Ising model on the fcc lattice: how to share the energy among clusters

The infinite fcc lattice consists of the integer points (x, y, z) with x + y + z even, with metric R² = x² + y² + z². Each site has a spin σ = ±1, and H = Σ J σᵢσⱼ − Σ h σᵢ, counting each pair once, with couplings labelled by symmetry class.

class | R² | example | pairs per site
1 | 2 | (0,0,0) to (1,1,0) | 6
2 | 4 | (0,0,0) to (2,0,0) | 3
3 | 6 | (0,0,0) to (2,1,1) | 12

Bound the ground-state energy per site, E₀, for (J₁, J₂, J₃, h) = (4, 3, −1, 13), (3, 1, 2, 6) and (6, 3, 2, 34).

With spatial averages M = ⟨σ⟩ and C = ⟨σᵢσⱼ⟩, the energy per site is E = 6J₁C₁ + 3J₂C₂ + 12J₃C₃ − hM. If a cluster's energy ε averages to E over its symmetry images, then E₀ ≥ min ε. Equal shares divide each coefficient by the number of such terms in the cluster. Optimized shares, from a linear program, move weight between terms that are congruent under the lattice's symmetries. Consistent marginals also allow differences of congruent products that are not in H, which average to zero too. Every bound is checked exactly on all states. The clusters need not be nested, and a site's letter also stands for its value.

sites | cluster | terms in M, C₁, C₂, C₃ | states up to symmetry
6 | a (0,0,0), b (2,0,0), c (1,1,0), d (1,0,1), e (0,1,1), f (2,1,1) | 6, 11, 2, 2 | 21
8 | a (0,1,−1), b (2,1,−1), c (0,0,0), d (2,0,0), e (0,2,0), f (2,2,0), g (0,1,1), k (2,1,1) | 8, 8, 8, 8 | 34
10 | a (0,0,0), b (1,1,0), c (2,2,0), d (1,0,1), e (0,1,1), f (2,1,1), g (1,2,1), k (2,0,2), l (1,1,2), m (0,2,2) | 10, 24, 3, 12 | 90
13 | a (1,0,−1), b (0,1,−1), c (2,1,−1), d (1,2,−1), e (0,0,0), f (2,0,0), g (1,1,0), k (0,2,0), l (2,2,0), m (1,0,1), o (0,1,1), p (2,1,1), r (1,2,1) | 13, 36, 12, 24 | 288
14 | a (0,0,0), b (2,0,0), c (1,1,0), d (0,2,0), e (2,2,0), f (1,0,1), g (0,1,1), k (2,1,1), l (1,2,1), m (0,0,2), o (2,0,2), p (1,1,2), r (0,2,2), s (2,2,2) | 14, 36, 15, 24 | 554

The 6-site cluster can be checked by hand. The table below lists its states up to symmetry, with their sums of the terms in M, C₁, C₂, C₃, and their energies.
For (4, 3, −1, 13), equal shares for (M, C₁, C₂, C₃) are (−13/6, 24/11, 9/2, −6), which gives ε₁ ≥ −303/11. Adding (13/24)(a + b + e + f) − (13/12)(c + d) + (25/44)(ac + ad + bc + bd + ce + cf + de + df) + (47/44)cd − (247/88)(ae + bf), which averages to 0, gives ε₁′ ≥ −23.
For (3, 1, 2, 6), equal shares are (−1, 18/11, 3/2, 12), which gives ε₂ ≥ −285/11. Adding −(1/2)(a + b + e + f) + (c + d) + (21/88)(ac + ad + bc + bd + ce + cf + de + df) − (18/11)cd − (3/22)(ae + bf), which averages to 0, gives ε₂′ ≥ −24.
For (6, 3, 2, 34), equal shares are (−17/3, 36/11, 9/2, 12), which gives ε₃ ≥ −1139/33. Adding −(74/33)(a + b + e + f) + (148/33)(c + d) − (1/22)(ac + ad + bc + bd + ce + cf + de + df) − (23/11)cd + (27/22)(ae + bf), which averages to 0, gives ε₃′ ≥ −277/11.

abcdef | sums of its terms | 66ε₁ | 2ε₁′ | 22ε₂ | 2ε₂′ | 66ε₃ | 11ε₃′
++++++ | 6, 11, 2, 2 | 528 | 16 | 858 | 78 | 2310 | 385
+++++− | 4, 5, 0, 0 | 148 | 9 | 92 | 9 | −416 | −45
++++−− | 2, −1, 2, −2 | 956 | 38 | −542 | −48 | −1954 | −277
+++−++ | 4, 1, 2, 2 | −626 | −28 | 542 | 48 | 898 | 101
+++−+− | 2, −1, 0, 0 | −430 | −13 | −80 | −6 | −964 | −187
+++−−− | 0, −3, 2, −2 | 954 | 38 | −570 | −48 | −1638 | −277
++−−++ | 2, −5, 2, 2 | −1204 | −46 | 370 | 18 | 350 | −131
++−−+− | 0, −3, 0, 0 | −432 | −9 | −108 | −21 | −648 | −277
++−−−− | −2, −1, 2, −2 | 1528 | 64 | −454 | −48 | −458 | −225
+−+++− | 2, 3, −2, −2 | 344 | −3 | −530 | −48 | −2278 | −277
+−++−+ | 2, −1, −2, 2 | −1816 | −46 | 382 | 36 | 26 | 53
+−++−− | 0, −3, 0, 0 | −432 | −22 | −108 | −9 | −648 | 19
+−+−+− | 0, 1, −2, −2 | 342 | −3 | −558 | −48 | −1962 | −277
+−+−−+ | 0, −3, −2, 2 | −1818 | −46 | 354 | 36 | 342 | 53
+−+−−− | −2, −1, 0, 0 | 142 | 0 | 8 | 6 | 532 | 161
+−−−+− | −2, 3, −2, −2 | 916 | 23 | −442 | −48 | −782 | −225
+−−−−+ | −2, −1, −2, 2 | −1244 | −20 | 470 | 36 | 1522 | 105
+−−−−− | −4, 5, 0, 0 | 1292 | 48 | 268 | 21 | 2576 | 355
−−++−− | −2, −5, 2, 2 | −632 | −46 | 458 | 42 | 1846 | 513
−−+−−− | −4, 1, 2, 2 | 518 | −2 | 718 | 72 | 3890 | 797
−−−−−− | −6, 11, 2, 2 | 2244 | 68 | 1122 | 102 | 6798 | 1133

For (4, 3, −1, 13), take σ = −1 only where x − z ≡ 0 mod 3 (3-site cell). Its moments (M, C₁, C₂, C₃) are (1/3, −1/9, 1/9, 1/3), so E₀ ≤ −10. The table gives a lowest state of each cluster under equal shares, and its lower bounds. Gaps, in brackets, are relative to the ordering energy (a uniformly random configuration’s energy minus this one’s), 10. An entry “same” repeats the bound to its left.

sites | lowest state | equal | optimized | marginals
6 | +−+−−+ | −303/11 (175%) | −23 (130%) | same
8 | +−−+−++− | −36 (260%) | −18 (80%) | same
10 | ++−−−+++−+ | −118/5 (136%) | −73/6 (22%) | −12 (20%)
13 | +++−+−−+++−++ | −15 (50%) | −14 (40%) | same
14 | ++−+−−−+++−+−− | −79/5 (58%) | −322/31 (3.9%) | −298/29 (2.8%)

So −298/29 ≤ E₀ ≤ −10. On 6 sites equal shares pick +−+−−+, which, averaged over the cluster's symmetries, gives ⟨ae⟩ = −1 but ⟨ac⟩ = 0, although these are congruent. On 10 sites optimized shares still allow ++++++−+−+ (1/2), +−−−−++−+− (1/3) and −+−++−−−−− (1/6), which give ⟨bde⟩ = −1/6 but ⟨abd⟩ = 1/6.

For (3, 1, 2, 6), take σ = −1 only where y ≡ 0 mod 2 (2-site cell, L1₀ order). Its moments are (0, −1/3, 1, −1/3), so E₀ ≤ −11. Gaps, in brackets, are relative to the ordering energy, 11.

sites | lowest state | equal | optimized | marginals
6 | +++−−− | −285/11 (136%) | −24 (118%) | same
8 | ++−−−−++ | −39 (255%) | same | same
10 | −+−++++−+− | −111/5 (102%) | −69/5 (25%) | −13 (18%)
13 | ++++−−−−−++++ | −161/13 (13%) | −11 | same
14 | ++−++−−−−++−++ | −195/7 (153%) | −123/11 (1.7%) | −11

So E₀ = −11. On 6 sites equal shares pick +++−−−, which gives ⟨cd⟩ = −1 but ⟨ac⟩ = 0. On 10 sites optimized shares still allow ++++−+−+−− (2/3), +++−−−−+−+ (1/15) and −+−++++−−− (4/15), which give ⟨bdf⟩ = 2/3 but ⟨abd⟩ = −2/5.

For (6, 3, 2, 34), take σ = −1 only at (0,0,0), (0,1,1), (0,1,3), with periods (2,2,0), (2,0,2), (0,2,2) (8-site cell). Its moments are (1/4, −1/6, 1/2, −1/6), so E₀ ≤ −14. Gaps, in brackets, are relative to the ordering energy, 14.

sites | lowest state | equal | optimized | marginals
6 | +−+++− | −1139/33 (147%) | −277/11 (80%) | same
8 | ++−−−−++ | −51 (264%) | same | same
10 | ++++−−−+−+ | −119/5 (70%) | −215/11 (40%) | −55/3 (31%)
13 | ++++−−−−−++++ | −245/13 (35%) | −103/7 (5.1%) | same
14 | ++−++−−−−++−++ | −223/7 (128%) | −29/2 (3.6%) | −99/7 (1.0%)

So −99/7 ≤ E₀ ≤ −14. On 6 sites equal shares pick +−+++−, which gives ⟨c⟩ = 1 but ⟨a⟩ = 0.

The linear programs for the two largest clusters took 0.1 s on 13 sites and 0.2 s on 14 sites.